Second-order bounds on the occupation of 4a″ in nitrosyl chloride

Nitrosyl chloride, ClNO, lies in the yz plane, with z pointing from N to O and Cl on the +y side. It has Cl–N = 2.00 Å, N–O = 1.14 Å and ∠ClNO = 114°. Ĥ is the Coulomb Hamiltonian of 14 electrons (18 more are frozen) in 10 orbitals: 9a′² 10a′² 11a′² 2a″² 3a″² 12a′² 13a′² of Hartree–Fock (RHF) in cc-pVDZ, and the 3 virtual combinations closest to the STO-3G space. Its rounded integrals define a finite-basis problem, not the continuum one. Energies are in Eh, with totals counted from E(RHF) = −588.713 Eh. The Fock levels are 9a′ −0.972 (50% on O), 10a′ −0.774 (60% on O), 11a′ −0.766 (50% on N), 2a″ −0.729 (58% on O), 3a″ −0.451, 12a′ −0.451, 13a′ −0.426 (57% on Cl), 4a″ 0.085 (59% on N), 14a′ 0.109 (53% on N) and 15a′ 0.775 (54% on N). Percentages are uncertified weights of orbitals on atoms and, below, of vectors in excitations i → a of the RHF determinant (only the largest are listed).

ψ is the lowest of 2528 ¹A′ states (in Cs), and A is the occupation of 4a″, the number of electrons in that orbital. Operators are projected on these states. Enclose ⟨A⟩ in ψ with a width quadratic in the error of the trial states φ: configuration interaction truncated by excitation rank. A sharp floor under the second level may be used. Bounds are rounded outwards. Widths are taken from the printed bounds; other table entries, intermediate steps and diagnostics use unrounded values.

As exceptions, shares of the width and ratios quoted in the text come from the printed numbers. The bound s on the sine of φ's angle to ψ is rounded up.

The one-electron matrix of A has the rounded eigenvalues 0 (×9), 1. Filling the unrounded ones from either end with 7 pairs gives A₋ = 0 ≤ A ≤ A₊ = 2. The second ¹A′ level (60% 3a″ → 4a″), rounded down, is β = 0.049. A verified Cholesky factorization of Ĥ − β plus a rank-one term proves that only ψ lies below it (this step needs the whole matrix, and is not timed below). Let E and a be the means in φ, r = (Ĥ − E)φ, σ = ‖r‖ and f = (A − a)φ. By Temple and Eckart, the sine of φ's angle to ψ is at most s = σ/√(σ² + (β − E)²).

For x ⊥ φ, subtracting [Ĥ, |x⟩⟨φ| − |φ⟩⟨x|] from A leaves ⟨A⟩ unchanged since ψ is an eigenstate (the hypervirial theorem). In φ, the mean becomes a′ = a − 2⟨r, x⟩ and the spread ρ = ‖f − Kx‖, where K is Ĥ − E projected off φ. Splitting ψ along and across φ then puts ⟨A⟩ between a′ ∓ 2sρ + s²(A∓ − a′ ∓ 2σ‖x‖), and solving Kx ≈ f removes the term linear in s.

CISDTQ5 has E = −0.1335 and σ = 0.01274, so s = 0.01274/√(0.01274² + 0.1825²) ≈ 0.0697. It has a = 0.0912, ‖f‖ = 0.3717 and ⟨r, f⟩ = 0. On f, K has mean 1.1925 and root mean square 1.3027, so the best multiple is x = (1.1925/1.3027²) f = 0.703 f, with ρ = 0.3717×√(1 − (1.1925/1.3027)²) ≈ 0.150. With x minimizing ρ among m vectors f, Kf, …:
m | ms | ρ | ‖x‖ | a′ | 2sρ | lower | upper
0 | – | 0.372 | 0 | 0.0912 | 0.0518 | 0.03 | 0.16
1 | 14 | 0.150 | 0.261 | 0.0912 | 0.0208 | 0.069 | 0.122
2 | 26 | 0.0884 | 0.341 | 0.0914 | 0.0123 | 0.078 | 0.114
4 | 38 | 0.0554 | 0.403 | 0.0913 | 0.00771 | 0.083 | 0.109
8 | 56 | 0.0229 | 0.520 | 0.0913 | 0.00318 | 0.087 | 0.104
16 | 86 | 0.00162 | 0.574 | 0.0913 | 0.000226 | 0.090 | 0.101
32 | 140 | 2.83×10⁻⁶ | 0.574 | 0.0913 | 3.95×10⁻⁷ | 0.0907 | 0.1007

At m = 16 the bounds are 0.0913 − 0.000226 − 0.00485×(0.091 + 0.015) and 0.0913 + 0.000226 + 0.00485×(1.909 + 0.015). The two terms in ρ are then 4.1% of the width, against 80% at m = 0. The last x is 32% 3a″ → 4a″, 22% 3a″ 13a′ → 4a″ 14a′ and 20% 2a″² → 4a″², and its largest contributions to a′ − a are 1.5×10⁻⁵ (10a′ 11a′² 2a″² 13a′ → 4a″² 14a′² 15a′²), 1.2×10⁻⁵ (11a′² 2a″² 13a′² → 4a″² 14a′² 15a′²) and 9.9×10⁻⁶ (10a′² 11a′² 2a″² → 4a″² 14a′² 15a′²).

Diagonalization gives 0.091, from which these errors are counted. Each row uses the first m within 15% of its best width (before clipping to A's range), and the last column divides its width by 0.0913, the distance from RHF's 0 to the uncertified true 0.0913 (A₋ or A₊ marks a bound no better than that):
φ | dimension | σ | s | error of a | of the last a′ | width at m = 0 | m used | lower | upper | relative width
RHF | 1 | 0.454 | 0.995 | −0.091 | −0.091 | 2.0 | 0 | A₋ | A₊ | 22
CISD | 136 | 0.179 | 0.725 | −0.023 | −0.010 | 1.6 | 4 | A₋ | 1.3 | 14
CISDT | 604 | 0.129 | 0.592 | −0.011 | −0.0045 | 1.2 | 4 | A₋ | 0.86 | 9.4
CISDTQ | 1528 | 0.0437 | 0.234 | −0.0012 | −0.00025 | 0.37 | 16 | 0.08 | 0.20 | 1.3
CISDTQ5 | 2268 | 0.0127 | 0.0697 | −0.00010 | −1.9×10⁻⁵ | 0.13 | 16 | 0.090 | 0.101 | 0.12

For RHF the commutator gains less than 15%. From CISD to CISDTQ5, s falls 10-fold, the plain width 12-fold and the corrected one 120-fold. The largest changes of occupation from RHF are 10a′ −0.028, 2a″ −0.069, 13a′ −0.083, 4a″ +0.091 and 14a′ +0.118 (uncertified).

Changing N–O from 1.14 Å, with new orbitals, CISDTQ5 gives:
N–O | RHF | range | s | m | ρ | a′ | lower | upper
1.00 Å | 0 | [0, 2] | 0.032 | 16 | 0.00097 | 0.0596 | 0.0594 | 0.0616
1.30 Å | 0 | [0, 2] | 0.15 | 16 | 0.0029 | 0.136 | 0.131 | 0.177
1.50 Å | 0 | [0, 2] | 0.26 | 16 | 0.0022 | 0.22 | 0.19 | 0.35
1.80 Å | 0 | [0, 2] | 0.22 | 16 | 0.0067 | 0.72 | 0.67 | 0.80

So ⟨A⟩ rises at each step from 1.00 Å to 1.80 Å.